O(5) quantum rotors on the hexagonal close-packed lattice

Each site of the infinite hexagonal close-packed lattice has a unit vector n with 5 components, whose squared angular momentum L² has levels l(l + 3). A site has 6 in-plane bonds and 6 interlayer bonds.
H = ½ Σ L_i² − 2 Σ_in-plane n_i·n_j − Σ_interlayer n_i·n_j.
Bound the ground-state energy per site, e.

Bounds are rounded outwards (lower ones down, upper ones up). Gaps come from the printed bounds.

Write the coupling as −9n·γn, where the matrix γ has 1/9 on in-plane bonds and 1/18 on interlayer bonds. Then −1 ≤ γ ≤ 1, and dropping L² gives e ≥ −9. Next give each bond the share |γ_ij| of its ends' kinetic energy. Its ground state is rotation invariant, and there it is |γ_ij| times the pendulum L² − 18 cos θ, with cos θ = n_i·n_j, which is tridiagonal on the zonal harmonics C_l, since cos θ C_l = ((l + 3)C_(l+1) + l C_(l−1))/(2l + 3). Its off-diagonal entries are negative, so putting any positive numbers in place of the C_l bounds it by the least ratio of a row's value to its C_l. Successive ratios C_l/C_(l−1) = 0.47, 0.336, 0.248, 0.191, 0.185, 1, 1, … give at least −8.5. The shares add up to ½ per site, so e ≥ −4.250.

Completing a square gives L_i² ≥ div F_i − F_i² for any tangent field F_i. For a matrix B = b(γ), let F_i be the part of (Bn)_i tangent to the sphere, and s = n_i·(Bn)_i. Then L_i² ≥ 4(B_ii − s) + s² − (Bn)_i², and s² − 4s ≥ −4. What is left of H is a quadratic form in unit vectors, which its extreme eigenvalue bounds, so
e ≥ 2 tr b − 2 − ½ max(b² + 18γ),
with the trace taken per site and the maximum over −1 ≤ γ ≤ 1. Closed walks, with steps u = 1/9 and v = 1/18, give tr γ² = 6u² + 6v² = 5/54, tr γ³ = 12u³ + 36uv² = 7/243, tr γ⁴ = 90u⁴ + 360u²v² + 90v⁴ = 55/1944, tr γ⁵ = 360u⁵ + 2520u³v² + 1440uv⁴ = 40/2187 and tr γ⁶ = 2040u⁶ + 18900u⁴v² + 19440u²v⁴ + 1860v⁶ ≈ 0.0151, while tr γ = 0.
b = 3.67 − 2.45γ has tr b = 3.67 and b² + 18γ = 13.4689 + 0.017γ + 6.0025γ² ≤ 19.489, so e ≥ −4.405.
b = 4.24 − 2.34γ − 1.63γ² has tr b ≈ 4.08907 and b² + 18γ = 17.9776 − 1.8432γ − 8.3468γ² + 7.6284γ³ + 2.6569γ⁴ ≤ 18.073, so e ≥ −2.859.
b = 4.25 − 2.15γ − 1.13γ² − 0.73γ³ has tr b ≈ 4.12434 and b² + 18γ = 18.0625 − 0.275γ − 4.9825γ² − 1.346γ³ + 4.4159γ⁴ + 1.6498γ⁵ + 0.5329γ⁶ ≤ 18.067, so e ≥ −2.785.
The spherical model's b = √(18 − 18γ) has tr b ≥ 4.1743 by Gauss quadrature, so e ≥ −2.652, which is the spin-wave energy less 2.

From above, independent rotors with |ψ|² = exp(κ cos θ) have ⟨cos θ⟩ = m(κ) = I_(5/2)(κ)/I_(3/2)(κ) and energy ½κm − 9m². At κ = 6.6, m = 0.7240 and e ≤ −2.328. The bound from a Jastrow state, |ψ|² = exp(−0.3 × potential energy), is only −0.391. If |ψ|² is the distribution of the directions of correlated Gaussian vectors, the bound is only −1.826.

The table collects the lower bounds, by the degree of b. Gaps to −2.328 are relative to the best trial state's |e|, 2.328.
method | e ≥ | gap | seconds
single bonds | −4.250 | 83% | –
degree 1 | −4.405 | 89% | 0.005
degree 2 | −2.859 | 23% | 0.007
degree 3 | −2.785 | 20% | 0.01
degree 5 | −2.679 | 15% | 0.02
degree 8 | −2.656 | 14% | 0.09
square root | −2.652 | 14% | 0.2
So −2.652 ≤ e ≤ −2.328. Second-order perturbation theory gives −(3 × 4 + 3 × 1)/20 ≈ −0.750, above a trial state. Spin waves give −9 + 2 × 4.174 ≈ −0.65, above a trial state.

With the coupling scaled, and the better lower bound's gap relative to the size of the upper bound:
factor | e ≥ (bonds) | e ≥ (square root) | e ≤ | state | gap
1/8 | −0.1227 | −0.0162 | −0.0113 | Jastrow | 43%
1/4 | −0.455 | −0.076 | −0.044 | Gaussian | 73%
1/2 | −1.491 | −0.597 | −0.366 | product | 63%
2 | −10.77 | −8.20 | −7.78 | product | 5.4%
4 | −25.28 | −21.31 | −20.80 | product | 2.5%
16 | −121.35 | −112.61 | −111.81 | product | 0.72%